A screened interlayer exciton in a magnetic field

For layers 0.5 apart with screening length r₀ = 10, the attraction is modelled as v = ∫₀^∞ e^(−t) dt/√(r² + 0.25 + 100t²). In excitonic units the relative motion in the continuum plane has H = −½∇² + V, with V = −v + 0.00125r² for equal masses and zero pseudomomentum in a field B = 0.1. Enclose E, the third level with angular momentum m = 0.

Bounds are rounded outwards (lower ones down, upper ones up), and coefficients so as to lower each tangent and raise the parabola. Gaps and percentages come from the printed numbers.

Near 0, v ≈ 0.3159, and far out v ≈ 1/r − (801/8)/r³. Since V ≥ −1/r, the Coulomb level with two nodes, n = 5/2, gives E ≥ −1²/(2·2.5²) = −2/25. V is convex in 1/r, so it lies above its tangent at r = 6.4, 0.1158 − 1.065/r. Hence E ≥ 0.1158 − 1.065²/(2·2.5²) ≥ 0.025. V is concave in r², so it lies below the parabola −0.1056 + 0.001555r² that touches at r = 9.5. Its frequency is ω = √0.00311, so E ≤ −0.1056 + 5ω ≤ 0.1733.

Some values, each from the unrounded v:
r | r·v | V | tangent | parabola
0.3 | 0.0904 | −0.301 | −3.43 | −0.105
0.9 | 0.223 | −0.247 | −1.07 | −0.104
2 | 0.374 | −0.182 | −0.417 | −0.0994
4 | 0.536 | −0.114 | −0.150 | −0.0807
6 | 0.635 | −0.0609 | −0.0617 | −0.0496
9 | 0.731 | 0.0201 | −0.00253 | 0.0204
10 | 0.754 | 0.0496 | 0.00930 | 0.0499
20 | 0.881 | 0.456 | 0.0626 | 0.516
40 | 0.955 | 1.98 | 0.0892 | 2.38

Temple's E ≥ ⟨H⟩ − variance/(ρ − ⟨H⟩) needs a floor ρ under all but three levels of m = 0. The tangent at r = 7.8, with n = 7/2, gives 0.1982 − 1.652²/(2·3.5²) ≥ 0.0868, which is below E. Counting nodes in a staircase below V gives ρ = 0.254.

Lehmann's and Ritz's bounds from (1 + αr)exp(−αr), with a geometric sequence of α chosen afresh in each row. The moments (uncertified) are Ritz's, and the variance is that of the mixture with the highest Temple bound. Gaps are relative to the last ⟨v⟩.
functions | first α | ratio | ⟨r⟩ | ⟨v⟩ | variance | lower | upper | gap/⟨v⟩ | seconds, given the α
3 | 0.39 | 1.2 | 8.47 | 0.118 | 0.0070 | 0.03 | 0.20 | 1.7 | 0.1
4 | 0.4 | 1.3 | 9.54 | 0.0979 | 0.0053 | 0.106 | 0.169 | 0.62 | 0.06
5 | 0.5 | 1.2 | 9.16 | 0.0984 | 0.0019 | 0.137 | 0.158 | 0.21 | 0.07
7 | 0.6 | 1.2 | 8.68 | 0.100 | 6.0e-4 | 0.1462 | 0.1514 | 0.051 | 0.09
10 | 0.5 | 1.2 | 8.57 | 0.101 | 8.4e-5 | 0.14915 | 0.14980 | 0.0064 | 0.1
14 | 0.2 | 1.2 | 8.57 | 0.101 | 2.8e-5 | 0.14958 | 0.14969 | 0.0011 | 0.1
19 | 0.1 | 1.2 | 8.56 | 0.101 | 2.0e-6 | 0.149659 | 0.149677 | 1.8e-4 | 0.2

So 0.149659 ≤ E ≤ 0.149677. Half of the variance comes from r < 14 with three functions, and from r < 11 with 19. Relative to ⟨v⟩, the earlier lower bounds fall short of the best upper one by 227% (Coulomb) and 123% (tangent).

Varying r₀:
r₀ | tangent | parabola | lower | upper
3.5 | −0.0123 | 0.1542 | 0.10813 | 0.10822
7 | 0.0119 | 0.1655 | 0.13508 | 0.13519
10 | 0.025 | 0.1733 | 0.14965 | 0.14968
14 | 0.0384 | 0.1813 | 0.16304 | 0.16315
28 | 0.0633 | 0.1988 | 0.18837 | 0.18850